Temple and Schur bounds for Fe₅ as a square pyramid

All 5 sites are Fe³⁺ (s = 5/2). H = Σ J Sᵢ·Sⱼ over 8 bonds (model values, cm⁻¹):
J = 50 on 1–5
J = 40 on 2–5, 4–5
J = 30 on 3–5
J = 10 on 1–4, 2–3, 3–4
J = 9 on 1–2
Bound E(S), the lowest energy of total spin S, and find the ground state's spin.

Bounds are rounded outwards (lower ones down, upper ones up), and the squared elements w and the terms of Schur's sum are rounded up. Errors and differences come from the printed numbers.

With S(…) summing spins, H is H₀ = 10 S(1,3)·S(2,4) + 40 S(1,2,3,4)·S₅ plus V = −S₁·S₂ + 10 S₁·S₅ − 10 S₃·S₅. If S(1,3), S(2,4) and S(1,2,3,4) have spins a, b and c, H₀ has Kambe's levels ε = −5 a(a+1) − 5 b(b+1) − 15 c(c+1) + 20 S(S+1) − 175. Piece by piece,
  −S₁·S₂ ≥ −(5/2)×(5/2) = −6.25
  10 S₁·S₅ ≥ −10×(5/2)×(5/2 + 1) = −87.5
  −10 S₃·S₅ ≥ −10×(5/2)×(5/2) = −62.5
So V ≥ −6.25 − 87.5 − 62.5 = −156.25.

By Weyl, a sector's nth level is at least its nth ε − 156.25; ρ is this bound for n = 2. Its first Kambe state has ⟨H⟩ = η ≥ E, where each bond of V adds J × projection factors × the dot product of the groups it joins. V's squared elements w to other states follow from 6j symbols, and only nonzero ones are listed. Temple gives E ≥ η − Σw/(ρ − η) if η < ρ. The Schur complement gives E ≥ L if L < ρ and Σ w/(ε − 156.25 − L) ≤ η − L.

S = 15/2, 56 multiplets: (a, b, c) = (5, 5, 10) at ε = −850, (5, 5, 9) at −550, (4, 5, 9) at −500, (5, 4, 9) at −500, …
  η = −850 − 1×(1/2)×(1/2)×25 + 10×(1/4)×(−55/2) − 10×(1/4)×(−55/2) = −856.25, and ρ = −706.25.
  To (4, 5, 9) at −500: w = (10 + 10)²×1575/608 < 1037
  Temple: E ≥ −856.25 − 1037/150 ≥ −863.17.
  Schur: L = −861.31 works, as 1037/205.06 ≤ 5.058 ≤ 5.06.

S = 13/2, 79 multiplets: (a, b, c) = (5, 5, 9) at ε = −850, (4, 5, 9) at −800, (5, 4, 9) at −800, (5, 5, 8) at −580, …
  η = −850 − 1×(1/2)×(1/2)×15 + 10×(1/4)×(−25) − 10×(1/4)×(−25) = −853.75, and ρ = −956.25.
  To (4, 5, 9) at −800: w = (−9×1 − 5×10 − 5×10)²×25/648 < 458.4
  To (5, 4, 9) at −800: w = 25/8 = 3.125
  To (4, 5, 8) at −530: w = (10 + 10)²×6175/2754 < 896.9
  Temple fails, as η ≥ ρ.
  Schur: L = −960.71 works, as 458.4/4.46 + 3.125/4.46 + 896.9/274.46 ≤ 102.781 + 0.701 + 3.268 = 106.75 ≤ 106.96.

S = 11/2, 100 multiplets: (a, b, c) = (5, 5, 8) at ε = −840, (4, 5, 8) at −790, (5, 4, 8) at −790, (3, 5, 8) at −750, …
  η = −840 − 1×(1/2)×(1/2)×6 + 10×(1/4)×(−45/2) − 10×(1/4)×(−45/2) = −841.5, and ρ = −946.25.
  To (4, 5, 8) at −790: w = (−8×1 − 5×10 − 5×10)²×19/256 < 865.7
  To (5, 4, 8) at −790: w = 19/4 = 4.75
  To (4, 4, 8) at −740: w < 0.132
  To (4, 5, 7) at −550: w = (10 + 10)²×1463/768 < 762
  Temple fails, as η ≥ ρ.
  Schur: L = −954.2 works, as 865.7/7.95 + 4.75/7.95 + 0.132/57.95 + 762/247.95 ≤ 108.894 + 0.598 + 0.003 + 3.074 = 112.569 ≤ 112.7.

S = 9/2, 115 multiplets: (a, b, c) = (5, 5, 7) at ε = −820, (4, 5, 7) at −770, (5, 4, 7) at −770, (3, 5, 7) at −730, …
  η = −820 − 1×(1/2)×(1/2)×(−2) + 10×(1/4)×(−20) − 10×(1/4)×(−20) = −819.5, and ρ = −926.25.
  To (4, 5, 7) at −770: w = (−7×1 − 5×10 − 5×10)²×3/28 < 1227
  To (5, 4, 7) at −770: w = 21/4 = 5.25
  To (4, 4, 7) at −720: w < 0.3542
  To (4, 5, 6) at −560: w = (10 + 10)²×2295/1456 < 630.5
  Temple fails, as η ≥ ρ.
  Schur: L = −937 works, as 1227/10.75 + 5.25/10.75 + 0.3542/60.75 + 630.5/220.75 ≤ 114.14 + 0.489 + 0.006 + 2.857 = 117.492 ≤ 117.5.

Diagonalization certifies −859.2236 ≤ E(15/2) ≤ −859.2235. Errors from that upper end, relative to η − E ≈ −856.25 + 859.2235 = 2.9735, with Schur and Ritz keeping the lowest Kambe states exactly:
  Weyl: ≥ −1006.25 (4945%)
  Temple: ≥ −863.17 (133%)
  1 state: ≥ −861.31 (70%), ≤ −856.25 (100%)
  2 states: ≥ −861.33 (71%), ≤ −856.25 (100%)
  4 states: ≥ −859.236 (0.42%), ≤ −859.182 (1.4%)
  5 states: ≥ −859.236 (0.42%), ≤ −859.182 (1.4%)
  9 states: ≥ −859.2237 (<0.01%), ≤ −859.2232 (0.010%)
Schur's bound holds at every size, but need not rise with it.
With the true second level, about −563.5, in place of ρ, Temple's formula would give −856.25 − 1037/292.75 ≈ −859.79, an error of 19%.

For other spins Weyl gives E(7/2) ≥ −946.25 from (5, 5, 6), E(5/2) ≥ −906.25 from (5, 5, 5), E(3/2) ≥ −856.25 from (5, 5, 4), and no less for the rest. Schur improves that to E(7/2) ≥ −909.31 and E(5/2) ≥ −871.26. That leaves S = 5/2, 7/2, 9/2, 11/2, 13/2 and 15/2 open. With every sector diagonalized, E(13/2) ≤ −865.057 and any other spin has E ≥ −860.908, so 13/2 is lowest, by at least 4.149 cm⁻¹.